Frustration among nine commuting Pauli strings on five qubits

Each site has a spin ½ with Pauli matrices X, Y, Z, and a string is a product of these. Using the relations among its commuting terms, find the lowest eigenvalue E₀ of
  (a) H = −5Y₁Y₂ − 4Y₄Y₅ − 4Z₁X₂Z₃ + 3Y₁Y₃Y₄ + 4Y₂Y₃Y₄ − 4Z₃Z₄Z₅ + 5X₁X₂X₃Y₄ − 2Z₁X₂X₄X₅ + 3Y₂X₃Z₄X₅
  (b) H = 2Y₁X₂ + Y₄X₅ − 2Z₁Y₂X₃ + 2X₁Z₂X₃ − X₂Z₃Y₄ − X₂Z₃X₅ − X₃X₄Y₅ + 2X₃Z₄Z₅ − 2Z₁Y₂X₄Y₅
  (c) H = Y₄Y₅ − X₁Z₃Y₄ − 3X₁Z₃Y₅ − 3Y₂Z₃Y₄ − 3Y₂Z₃Y₅ − 3X₃Z₄X₅ − 2X₃X₄Z₅ + X₁Y₂Y₄Y₅ + Y₂Y₃Z₄Z₅
  (d) H = 2X₁Y₂ + Y₄Y₅ − 2Z₁Z₂X₃ − Y₁X₂X₃ − 2X₁Z₃Y₅ − Y₂Z₃Y₄ + X₃X₄X₅ − X₃Z₄Z₅ + Z₁Z₂X₄X₅

(a) Give each string the sign that H favours: g₁ = Y₁Y₂, g₂ = Y₄Y₅, g₃ = Z₁X₂Z₃, g₄ = −Y₁Y₃Y₄, g₅ = −Y₂Y₃Y₄, g₆ = Z₃Z₄Z₅, g₇ = −X₁X₂X₃Y₄, g₈ = Z₁X₂X₄X₅, g₉ = −Y₂X₃Z₄X₅. With the projectors uₖ = (1 − gₖ)/2,
  H = −34 + 10u₁ + 8u₂ + 8u₃ + 6u₄ + 8u₅ + 8u₆ + 10u₇ + 4u₈ + 6u₉.

Where a product is −1, at least one factor is −1. Among the frustrated products are
  g₃g₄g₇ = (X₁X₂X₃Y₄)(−X₁X₂X₃Y₄) = −1, so u₃ + u₄ + u₇ ≥ 1
  g₁g₇g₈g₉ = (Z₁Z₂X₃Y₄)(Z₁X₂X₄X₅)(−Y₂X₃Z₄X₅) = (Y₂X₃Z₄X₅)(−Y₂X₃Z₄X₅) = −1, so u₁ + u₇ + u₈ + u₉ ≥ 1
  g₂g₃g₆g₈ = (Z₁X₂Z₃Y₄Y₅)(Z₃Z₄Z₅)(Z₁X₂X₄X₅) = (−Z₁X₂X₄X₅)(Z₁X₂X₄X₅) = −1, so u₂ + u₃ + u₆ + u₈ ≥ 1
  g₂g₅g₆g₉ = (−Y₂Y₃Y₅)(Z₃Z₄Z₅)(−Y₂X₃Z₄X₅) = (Y₂X₃Z₄X₅)(−Y₂X₃Z₄X₅) = −1, so u₂ + u₅ + u₆ + u₉ ≥ 1
With weights 6, 2, 2 and 4 they add up to 2u₁ + 6u₂ + 8u₃ + 6u₄ + 4u₅ + 6u₆ + 8u₇ + 4u₈ + 6u₉ ≥ 14. No coefficient exceeds H's, so E₀ ≥ −34 + 14 = −20.

The strings g₁, g₂, g₃, g₄ and g₆ are independent, so some state has g₁ = g₂ = g₄ = g₆ = 1, g₃ = −1. In it
  g₅ = g₁g₄ = 1
  g₇ = −g₃g₄ = 1
  g₈ = −g₂g₃g₆ = 1
  g₉ = −g₁g₂g₄g₆ = −1
It pays for g₃ and g₉, and has energy −34 + 8 + 6 = −20. The bounds meet, so E₀ = −20.

(b) Let g₁ = −Y₁X₂, g₂ = −Y₄X₅, g₃ = Z₁Y₂X₃, g₄ = −X₁Z₂X₃, g₅ = X₂Z₃Y₄, g₆ = X₂Z₃X₅, g₇ = X₃X₄Y₅, g₈ = −X₃Z₄Z₅, g₉ = Z₁Y₂X₄Y₅. Then
  H = −14 + 4u₁ + 2u₂ + 4u₃ + 4u₄ + 2u₅ + 2u₆ + 2u₇ + 4u₈ + 4u₉.

Among the frustrated products are
  g₁g₃g₄ = (X₁Z₂X₃)(−X₁Z₂X₃) = −1, so u₁ + u₃ + u₄ ≥ 1
  g₂g₅g₆ = (−X₂Z₃X₅)(X₂Z₃X₅) = −1, so u₂ + u₅ + u₆ ≥ 1
With weights 4 and 2 they add up to 4u₁ + 2u₂ + 4u₃ + 4u₄ + 2u₅ + 2u₆ ≥ 6, so E₀ ≥ −14 + 6 = −8.

The strings g₁, g₂, g₃, g₅ and g₇ are independent, so some state has g₁ = g₂ = g₃ = g₅ = g₇ = 1. In it
  g₄ = −g₁g₃ = −1
  g₆ = −g₂g₅ = −1
  g₈ = g₂g₇ = 1
  g₉ = g₃g₇ = 1
It pays for g₄ and g₆, and has energy −14 + 4 + 2 = −8. The bounds meet, so E₀ = −8.

(c) Let g₁ = −Y₄Y₅, g₂ = X₁Z₃Y₄, g₃ = X₁Z₃Y₅, g₄ = Y₂Z₃Y₄, g₅ = Y₂Z₃Y₅, g₆ = X₃Z₄X₅, g₇ = X₃X₄Z₅, g₈ = −X₁Y₂Y₄Y₅, g₉ = −Y₂Y₃Z₄Z₅. Then
  H = −18 + 2u₁ + 2u₂ + 6u₃ + 6u₄ + 6u₅ + 6u₆ + 4u₇ + 2u₈ + 2u₉.

Among the frustrated products are
  g₁g₂g₃ = (−X₁Z₃Y₅)(X₁Z₃Y₅) = −1, so u₁ + u₂ + u₃ ≥ 1
  g₃g₄g₈ = (X₁Y₂Y₄Y₅)(−X₁Y₂Y₄Y₅) = −1, so u₃ + u₄ + u₈ ≥ 1
  g₅g₆g₉ = (Y₂Y₃Z₄Z₅)(−Y₂Y₃Z₄Z₅) = −1, so u₅ + u₆ + u₉ ≥ 1
With weights 2, 2 and 2 they add up to 2u₁ + 2u₂ + 4u₃ + 2u₄ + 2u₅ + 2u₆ + 2u₈ + 2u₉ ≥ 6, so E₀ ≥ −18 + 6 = −12.

The strings g₁, g₂, g₄ and g₆ are independent, so some state has g₁ = −1, g₂ = g₄ = g₆ = 1. In it
  g₃ = −g₁g₂ = 1
  g₅ = −g₁g₄ = 1
  g₇ = −g₁g₆ = 1
  g₈ = g₁g₂g₄ = −1
  g₉ = g₁g₄g₆ = −1
It pays for g₁, g₈ and g₉, and has energy −18 + 2 + 2 + 2 = −12. The bounds meet, so E₀ = −12.

(d) Let g₁ = −X₁Y₂, g₂ = −Y₄Y₅, g₃ = Z₁Z₂X₃, g₄ = Y₁X₂X₃, g₅ = X₁Z₃Y₅, g₆ = Y₂Z₃Y₄, g₇ = −X₃X₄X₅, g₈ = X₃Z₄Z₅, g₉ = −Z₁Z₂X₄X₅. Then
  H = −12 + 4u₁ + 2u₂ + 4u₃ + 2u₄ + 4u₅ + 2u₆ + 2u₇ + 2u₈ + 2u₉.

Among the frustrated products are
  g₁g₃g₄ = (−Y₁X₂X₃)(Y₁X₂X₃) = −1, so u₁ + u₃ + u₄ ≥ 1
  g₂g₇g₈ = (−X₃Z₄Z₅)(X₃Z₄Z₅) = −1, so u₂ + u₇ + u₈ ≥ 1
With weights 2 and 2 they add up to 2u₁ + 2u₂ + 2u₃ + 2u₄ + 2u₇ + 2u₈ ≥ 4, so E₀ ≥ −12 + 4 = −8.

The strings g₁, g₂, g₃, g₅ and g₇ are independent, so some state has g₁ = g₂ = g₃ = g₅ = g₇ = 1. In it
  g₄ = −g₁g₃ = −1
  g₆ = g₁g₂g₅ = 1
  g₈ = −g₂g₇ = −1
  g₉ = g₃g₇ = 1
It pays for g₄ and g₈, and has energy −12 + 2 + 2 = −8. The bounds meet, so E₀ = −8.